3 bosons with Coulomb and harmonic forces in 2D

In the 2D continuum (ħ = 1), 3 bosons have H = Σ pᵢ²/2 + Σ (−1/rᵢⱼ + 2rᵢⱼ²), with 3 pairs. Bound the lowest energy E at zero total momentum.

Final and intermediate bounds are rounded outwards (lower ones down, upper ones up), with their coefficients rounded in the safe direction. Gaps come from the printed numbers.

1. Hall and Post's identity. At zero total momentum Σ pᵢ² = Σ (pᵢ − pⱼ)²/3, so H is 2/3 of a sum over pairs of h = −∇² − 3/(2r) + 3r².

2. A Coulomb envelope. Positive powers of r are convex in 1/r, so they lie above their tangents, and −∇² − g/r ≥ −g²/(2ℓ + 1)² at angular momentum ℓ.
Touching at r = 0.3, h ≥ −∇² + 0.81 − 1.662/r ≥ 0.81 − 1.662²/1 ≥ −1.953.
So E ≥ 2(−1.953) ≥ −3.91.

3. Local energies. If φu > 0 and Q = r(h − ε)(φu)/φ ≥ 0, then h ≥ ε at that angular momentum, by Barta's inequality. The polynomial u is the series solution of Q = 0, cut off and rounded down.
ε = −1.27, φ = exp(−1.6r − 0.43r²): Q = −ru″ − (1 − 3.2r − 1.72r²)u′ + (0.1 + 0.43r − 2.752r² + 2.2604r³)u.
Then u = 1 + 0.1r gives Q ≥ 0.76r − 2.537r² + 1.985r³ + 0.2260r⁴ ≥ r(r − 0.5814)²(2.2477 + 0.2260r), term by term.
ε = −1.12, φ = exp(−2.4r − 0.43r²): Q = −ru″ − (1 − 4.8r − 1.72r²)u′ + (0.9 − 2.92r − 4.128r² + 2.2604r³)u.
Then u = 1 + 0.9r + 0.55r² gives Q ≥ 0.01r + 0.567r² − 1.17r³ − 0.237r⁴ + 1.24r⁵ ≥ r²(r − 0.63)²(1.32 + 1.24r), term by term.
ε = −1.09, φ = exp(−2.7r − 0.43r²): Q = −ru″ − (1 − 5.4r − 1.72r²)u′ + (1.2 − 4.48r − 4.644r² + 2.2604r³)u.
Then u = 1 + 1.2r + 0.86r² + 0.26r³ gives Q ≥ 0.024r² + 0.317r³ − 1.11r⁴ + 0.736r⁵ + 0.587r⁶ ≥ r³(r − 0.480)²(1.299 + 0.587r), term by term.
ε = −1.064, φ = exp(−3.3r − 0.43r²): Q = −ru″ − (1 − 6.6r − 1.72r²)u′ + (1.8 − 8.106r − 5.676r² + 2.2604r³)u.
Then u = 1 + 1.8r + 1.753r² + 1.013r³ + 0.3590r⁴ gives Q ≥ 0.002r + 0.0072r² + 0.000902r³ + 1.2581r⁴ − 2.2275r⁵ + 0.25210r⁶ + 0.81148r⁷ ≥ r⁴(r − 0.859)²(1.646 + 0.81148r), term by term.
The first polynomial gives E ≥ 2(−1.27) = −2.54, and the last E ≥ 2(−1.064) ≥ −2.13.

4. A trial state. With all 3 in exp(−r²/2), the relative motion has the oscillator energy 2, half of it kinetic, and Σ⟨1/rᵢⱼ⟩ = 3·√(π/2) ≥ 3.7599 and Σ⟨rᵢⱼ²⟩ = 3·2 = 6.

5. The upper bound. Stretching that state by t gives ⟨H⟩ ≤ 1/t² − 3.7599/t + 12t². At t = 0.39, E ≤ −1.24.

Result: −2.13 ≤ E ≤ −1.24. Relative to the trial state's kinetic energy, 1/0.39² ≈ 6.57, the gaps are 40.6% (Coulomb envelope), 19.8% (first polynomial) and 13.5% (last polynomial). The pair's numerical solution, which guided each ε, would give −2.09 (uncertified).

Second case. 3 bosons have H = Σ pᵢ²/2 + Σ (−1/rᵢⱼ + 8rᵢⱼ²), with 3 pairs.

1. Hall and Post's identity. At zero total momentum Σ pᵢ² = Σ (pᵢ − pⱼ)²/3, so H is 2/3 of a sum over pairs of h = −∇² − 3/(2r) + 12r².

2. A Coulomb envelope.
Touching at r = 0.26, h ≥ −∇² + 2.4336 − 1.921824/r ≥ 2.4336 − 1.921824²/1 ≥ −1.260.
So E ≥ 2(−1.260) = −2.52.

3. Local energies.
ε = 0.5, φ = exp(−2r − 0.86r²): Q = −ru″ − (1 − 4r − 3.44r²)u′ + (0.5 − 1.06r − 6.88r² + 9.0416r³)u.
Then u = 1 + 0.5r gives Q ≥ 1.19r − 5.69r² + 5.60r³ + 4.52r⁴ ≥ r(r − 0.36)²(8.85 + 4.52r), term by term.
ε = 0.97, φ = exp(−2.4r − 1.3r²): Q = −ru″ − (1 − 4.8r − 5.2r²)u′ + (0.9 − 1.53r − 12.48r² + 5.24r³)u.
Then u = 1 + 0.9r + 0.9r² gives Q ≥ 0.273r² + 1.99r³ − 6.52r⁴ + 4.71r⁵ ≥ r²(r − 0.730)²(0.3566 + 4.71r), term by term.
ε = 1.00, φ = exp(−2.4r − 1.3r²): Q = −ru″ − (1 − 4.8r − 5.2r²)u′ + (0.9 − 1.56r − 12.48r² + 5.24r³)u.
Then u = 1 + 0.9r + 0.892r² + 0.018r³ gives Q ≥ 0.002r + 2.168r³ − 6.164r⁴ + 4.449r⁵ + 0.09432r⁶ ≥ 0, as 6.164² ≤ 4·2.168·4.449.
The first polynomial gives E ≥ 2·0.5 = 1, and the last E ≥ 2·1.00 = 2.

4. A trial state. As in the last case.

5. The upper bound. Stretching that state by t gives ⟨H⟩ ≤ 1/t² − 3.7599/t + 48t². At t = 0.31, E ≤ 2.89.

Result: 2 ≤ E ≤ 2.89. Relative to the trial state's kinetic energy, 1/0.31² ≈ 10.4, the gaps are 52.0% (Coulomb envelope), 18.2% (first polynomial) and 8.6% (last polynomial). The pair's numerical solution would give 2.08 (uncertified).